Blume–Capel model on the oblique lattice, with J₁, J₂, J₃, J₅′, h and D

The infinite oblique lattice consists of the integer points (x, y), with metric R² = 3x² + 2xy + 4y². Each site has a spin S = 0 or ±1, and H = Σ J SᵢSⱼ + Σ D Sᵢ² − Σ h Sᵢ, counting each pair once, with couplings labelled by symmetry class.

class | R² | example | pairs per site
1 | 3 | (0,0) to (1,0) | 1
2 | 4 | (0,0) to (0,1) | 1
3 | 5 | (1,0) to (0,1) | 1
5′ | 12 | (0,0) to (2,0), a site at its midpoint | 1

Bound the ground-state energy per site, E₀, for (J₁, J₂, J₃, J₅′, h, D) = (6, 4, 3, 1, 17, 1), (10, 5, 2, 1, 20, 8), (5, 5, 5, −1, 4, 5) and (6, 4, −5, 6, 4, 9).

With spatial averages M = ⟨S⟩, Q = ⟨S²⟩ and C = ⟨SᵢSⱼ⟩, the energy per site is E = J₁C₁ + J₂C₂ + J₃C₃ + J₅′C₅′ − hM + DQ. An inequality that holds in every state of a small cluster can be averaged over all the cluster's symmetry images. That makes it a linear constraint on these moments in any configuration, periodic or not. Below, a, b, c, … are the values on a cluster's sites, in order, and brackets give the classes of their pairs. Each step adds a constraint that the last optimum violates, and minimizes E again. The steps were picked from a wider search, with the final certificate known.

For (6, 4, 3, 1, 17, 1), E = −17M + Q + 6C₁ + 4C₂ + 3C₃ + C₅′. Term by term, E ≥ −31 at the moments (M, Q, C₁, C₂, C₃, C₅′) = (1, 0, −1, −1, −1, −1).
On the site a (0,0), the integer N = a has ⟨N⟩ = M and ⟨N²⟩ = Q, so N(N−1) ≥ 0 gives L₁ = −M + Q ≥ 0. It was −1 at the last optimum; now linear programming gives E ≥ −30 at (1, 1, −1, −1, −1, −1).
On (0,0), (1,0) [in class 1], −a − b + ab ≥ −1 in all 3² states, so L₂ = 1 − 2M + C₁ ≥ 0. It was −2; now E ≥ −18 at (1, 1, 1, −1, −1, −1).
On (1,0), (0,1) [in class 3], −a − b + ab ≥ −1 in all 3² states, so L₃ = 1 − 2M + C₃ ≥ 0. It was −2; now E ≥ −14 at (0, 0, −1, −1, −1, −1).
On the triangle a (0,0), b (1,0), c (0,1) [ab in class 1; ac in 2; bc in 3], (a+b+c)(a+b+c−1) ≥ 0 gives L₄ = −3M + 3Q + 2C₁ + 2C₂ + 2C₃ ≥ 0. It was −6; now E ≥ −25/2 at (3/4, 3/4, 1/2, −1, 1/2, −1).
On (0,0), (0,1) [in class 2], −a − b + ab ≥ −1 in all 3² states, so L₅ = 1 − 2M + C₂ ≥ 0. It was −3/2; now E ≥ −10 at (1/3, 1, −1/3, −1/3, −1/3, −1).
On (0,0), (2,0) [in class 5′], −a − b + ab ≥ −1 in all 3² states, so L₆ = 1 − 2M + C₅′ ≥ 0. It was −2/3; now E ≥ −28/3 at (1/3, 1, −1/3, −1/3, −1/3, −1/3).
The certificate is E + 28/3 = (32/9)L₂ + (5/9)L₃ + (11/9)L₄ + (14/9)L₅ + L₆ + (8/3)(1 − Q), in which no term is negative. From above, a search of periodic cells suggests S = −1 where x − y ≡ 0 mod 3; otherwise S = +1 (3-site cell). Per cell SᵢSⱼ sums to −1 over 3, −1 over 3, −1 over 3 and −1 over 3 pairs, which matches the optimum, so E₀ = −28/3.
Relative to the ordering energy (a uniformly random configuration’s energy minus this one’s), 2/3 + 28/3 = 10, the gap went 217%, 207%, 87%, 47%, 32%, 6.7%, 0, and dropping one constraint reopens it to 47% (L₂), 6.7% (L₃), 47% (L₄), 19% (L₅) or 6.7% (L₆). As C₂ = −1/3 − (4/9)L₂ − (4/9)L₃ + (2/9)L₄ + (5/9)L₅ + (2/3)(1 − Q), any configuration within ε of E₀ has −1/3 − (4/5)ε ≤ C₂ ≤ −1/3 + (5/14)ε.

For (10, 5, 2, 1, 20, 8), E = −20M + 8Q + 10C₁ + 5C₂ + 2C₃ + C₅′. With L₁ to L₆, E ≥ −9 at (1/4, 1/4, −1/2, −1/2, 1, −1/2).
On the sites of L₂, (a+b)(a+b−1) ≥ 0 gives L₇ = −M + Q + C₁ ≥ 0. It was −1/2; now E ≥ −7 at (0, 1, −1, −1, 1/2, −1).
On (0,0), (1,0), (2,0) [ab, bc in 1; ac in 5′], −a − 2b − c + 2b² + 2ab + ac + 2bc ≥ −1 in all 3³ states, so L₈ = 1 − 4M + 2Q + 4C₁ + C₅′ ≥ 0. It was −2; now E ≥ −6 at (1/2, 1/2, 0, 0, 0, 0).
On the sites of L₄, −5a − 3b − 3c + 3a² + b² + c² + 4ab + 4ac + 2bc ≥ −2 in all 3³ states, so L₉ = 2 − 11M + 5Q + 4C₁ + 4C₂ + 2C₃ ≥ 0. It was −1; now E ≥ −5 at (1/2, 1/2, 0, 0, 1/2, 0).
The certificate is E + 5 = L₂ + L₅ + L₇ + L₈ + L₉. Take S = −1 where x − y ≡ 0 mod 4; S = 0 for 2; otherwise S = +1 (4-site cell). Per cell SᵢSⱼ sums to −2 over 4, −2 over 4, 2 over 4 and 2 over 4 pairs, and the moments are (1/4, 3/4, −1/2, −1/2, 1/2, 1/2), so E₀ = −5.
Relative to the ordering energy, 16/3 + 5 = 31/3, the gap went 39%, 19%, 9.7%, 0, and dropping one constraint reopens it to 5.8% (L₂), 3.2% (L₅), 1.9% (L₇), 19% (L₈) or 9.7% (L₉). The simpler choice of S = −1 where x − y ≡ 0 mod 3; otherwise S = +1 (3-site cell) has moments (1/3, 1, −1/3, −1/3, −1/3, −1/3), so the certificate's nonzero term is L₇ = 1/3, and it lies 1/3 above the lower bound.

For (5, 5, 5, −1, 4, 5), E = −4M + 5Q + 5C₁ + 5C₂ + 5C₃ − C₅′. With L₁ to L₉, E ≥ −7 at (−1, 1, −1, −1, −1, 1).
On the sites of L₃, (a+b)(a+b+1) ≥ 0 gives L₁₀ = M + Q + C₃ ≥ 0. It was −1; now E ≥ −28/5 at (−3/5, 1, −1, −1, −2/5, 1).
On the sites of L₄, (a+b+c)(a+b+c+1) ≥ 0 gives L₁₁ = 3M + 3Q + 2C₁ + 2C₂ + 2C₃ ≥ 0. It was −18/5; now E ≥ −7/2 at (0, 1, −1, −1, 1/2, 1).
On a (0,0), b (1,0), c (2,0), d (0,1), e (1,1), add these lines, whose means follow the arrows:
  b² + c² + d² + e² → 4Q
  2(bc + de) → 4C₁
  3be + ad → 4C₂
  2(bd + ce) → 4C₃
  −ac → −C₅′
Over 3⁵ states the least sum is −1, so L₁₂ = 1 + 4Q + 4C₁ + 4C₂ + 4C₃ − C₅′ ≥ 0. It was −2; now E ≥ −7/3 at (1/3, 1, −1/3, −1/3, −1/3, 1).
On the sites of L₁₂, add:
  −(a + e) − 2(b + d) → −6M
  2(b² + d²) → 4Q
  2(ab + de) → 4C₁
  2(ad + be) → 4C₂
  4bd + ce → 5C₃
  −ac → −C₅′
Over 3⁵ states the least sum is −2, so L₁₃ = 2 − 6M + 4Q + 4C₁ + 4C₂ + 5C₃ − C₅′ ≥ 0. It was −4/3; now E ≥ −25/13 at (7/39, 37/39, −23/39, −25/39, 1/13, 7/39).
On the sites of L₁₂, add:
  −(c + d) − 2(b + e) → −6M
  2(b² + e²) → 4Q
  2(bc + de) → 4C₁
  4be + ad → 5C₂
  2(bd + ce) → 4C₃
  −ac → −C₅′
Over 3⁵ states the least sum is −2, so L₁₄ = 2 − 6M + 4Q + 4C₁ + 5C₂ + 4C₃ − C₅′ ≥ 0. It was −28/39; now E ≥ −7/4 at (1/10, 1, −11/20, −2/5, −2/5, −2/5).
On the sites of L₁₂, add:
  −2(d + e) − 3(a + c) − 8b → −18M
  8b² + 2(d² + e²) → 12Q
  6(ab + bc) + 4de → 16C₁
  8be + 4ad → 12C₂
  8bd + 4ce → 12C₃
  −ac → −C₅′
Over 3⁵ states the least sum is −7, so L₁₅ = 7 − 18M + 12Q + 16C₁ + 12C₂ + 12C₃ − C₅′ ≥ 0. It was −4/5; now E ≥ −12/7 at (1/7, 5/7, −4/7, −1/7, −1/7, 3/7).
The certificate is E + 12/7 = (11/56)L₄ + (1/112)L₈ + (15/28)L₁₂ + (3/14)L₁₃ + (3/14)L₁₄ + (5/112)L₁₅. Take S = −1 where 2x + y ≡ 0, 3 mod 7; S = 0 for 4, 6; otherwise S = +1 (7-site cell). Per cell SᵢSⱼ sums to −4 over 7, −1 over 7, −1 over 7 and 3 over 7 pairs, which matches the optimum, so E₀ = −12/7.
Relative to the ordering energy, 10/3 + 12/7 = 106/21, the gap went 105%, 77%, 35%, 12%, 4.1%, 0.71%, 0, and dropping one constraint reopens it to 2.8% (L₄), 12% (L₁₂), 3.6% (L₁₃), 3.1% (L₁₄) or 0.71% (L₁₅). Dropping just L₈ costs nothing. As C₁ = −4/7 − (29/56)L₄ + (33/112)L₈ + (5/28)L₁₂ + (1/14)L₁₃ + (1/14)L₁₄ − (3/112)L₁₅, any configuration within ε of E₀ has −4/7 − (29/11)ε ≤ C₁ ≤ −4/7 + 33ε.

For (6, 4, −5, 6, 4, 9), E = −4M + 9Q + 6C₁ + 4C₂ − 5C₃ + 6C₅′. With L₁ to L₁₅, E ≥ −15 at (0, 0, 0, −1, 1, −1).
On the sites of L₈, (a+b+c)(a+b+c−1) ≥ 0 gives L₁₆ = −3M + 3Q + 4C₁ + 2C₅′ ≥ 0. It was −2; now E ≥ −109/9 at (−2/9, 0, 1/3, −1, 1, −1).
On the sites of L₈, a² + c² + ab + 2ac + bc ≥ 0 in all 3³ states, so L₁₇ = Q + C₁ + C₅′ ≥ 0. It was −2/3; now E ≥ −9 at (0, 0, 0, −1, 1, 0).
On a (0,0), b (2,0), c (−1,1), d (0,1), e (1,1), f (−2,2), g (0,2), add:
  −(a + b + d + f + g) → −5M
  a² + b² + c² + d² + e² + f² + g² → 7Q
  3(cd + de) → 6C₁
  2(ad + dg) → 4C₂
  −2(be + cf) → −4C₃
  2(ab + ce + fg) → 6C₅′
Over 3⁷ states the least sum is −4, so L₁₈ = 4 − 5M + 7Q + 6C₁ + 4C₂ − 4C₃ + 6C₅′ ≥ 0. It was −4; now E ≥ −63/11 at (−8/11, 0, 1, −10/11, 1, −1).
On a (2,−1), b (1,0), c (2,0), d (0,1), e (1,1), f (2,1), g (0,2), k (1,2), l (0,3), add:
  −(a + c + d + e + f + g + l) → −7M
  5e² + 3(c² + g²) + 2(b² + d² + f² + k²) + a² + l² → 21Q
  −2(bc + gk) → −4C₁
  2(ac + be + cf + dg + ek + gl) → 12C₂
  −2(ab + bd + fk + kl) − 4(ce + eg) → −16C₃
  3df → 3C₅′
Over 3⁹ states the least sum is −1, so L₁₉ = 1 − 7M + 21Q − 4C₁ + 12C₂ − 16C₃ + 3C₅′ ≥ 0. It was −306/11; now E ≥ −177/46 at (−17/46, 35/46, −43/46, −15/23, 1, 4/23).
On the sites of L₈, ab + ac + bc ≥ −1 in all 3³ states, so L₂₀ = 1 + 2C₁ + C₅′ ≥ 0. It was −16/23; now E ≥ −19/6 at (1/6, 5/6, −1/6, 0, 1, −2/3).
On the straight row a (−3,0), b (−2,0), c (−1,0), d (0,0), e (1,0), f (2,0), g (3,0), k (4,0), l (5,0), add:
  −(b + d + f + k) − 2(a + l) − 3e − 4(c + g) → −19M
  4(c² + g²) + 3e² + b² + d² + f² + k² → 15Q
  6(cd + de + ef + fg) + 4(bc + gk) + 2(ab + kl) → 36C₁
  6(ce + eg) + 4(ac + gl) + 2(bd + df + fk) → 26C₅′
Over 3⁹ states the least sum is −12, so L₂₁ = 12 − 19M + 15Q + 36C₁ + 26C₅′ ≥ 0. It was −2; now E ≥ −46/15 at (1/15, 11/15, −4/15, −1/2, 3/5, −7/15).
The certificate is E + 46/15 = (1/60)L₁₆ + (6/5)L₁₇ + (1/4)L₁₈ + (1/4)L₁₉ + (73/60)L₂₀ + (1/20)L₂₁. Take S = 0 where x − 2y ≡ 0, 5 mod 10; S = −1 for 1, 4, 7, 8; otherwise S = +1 (10-site cell). Per cell SᵢSⱼ sums to −2 over 10, −6 over 10, 6 over 10 and −6 over 10 pairs, and the moments are (0, 4/5, −1/5, −3/5, 3/5, −3/5), so −46/15 ≤ E₀ ≤ −3. The gap, (1/60)·(2/5) + (1/20)·(6/5) = 1/15, comes from L₁₆ = 2/5 and L₂₁ = 6/5. The search did not close it.
Relative to the ordering energy, 6 + 3 = 9, the gap went 133%, 101%, 67%, 30%, 9.4%, 1.9%, 0.74%, and dropping one constraint widens it to 0.82% (L₁₆), 9.6% (L₁₇), 2.6% (L₁₈), 30% (L₁₉), 9.4% (L₂₀) or 1.9% (L₂₁). The simpler choice of S = −1 where x + y ≡ 0 mod 3; otherwise S = +1 (3-site cell) has moments (1/3, 1, −1/3, −1/3, 1, −1/3), so the certificate's nonzero term is L₁₇ = 1/3, and it lies (6/5)·(1/3) = 2/5 above the lower bound.

The searches whose results were kept took 2 s.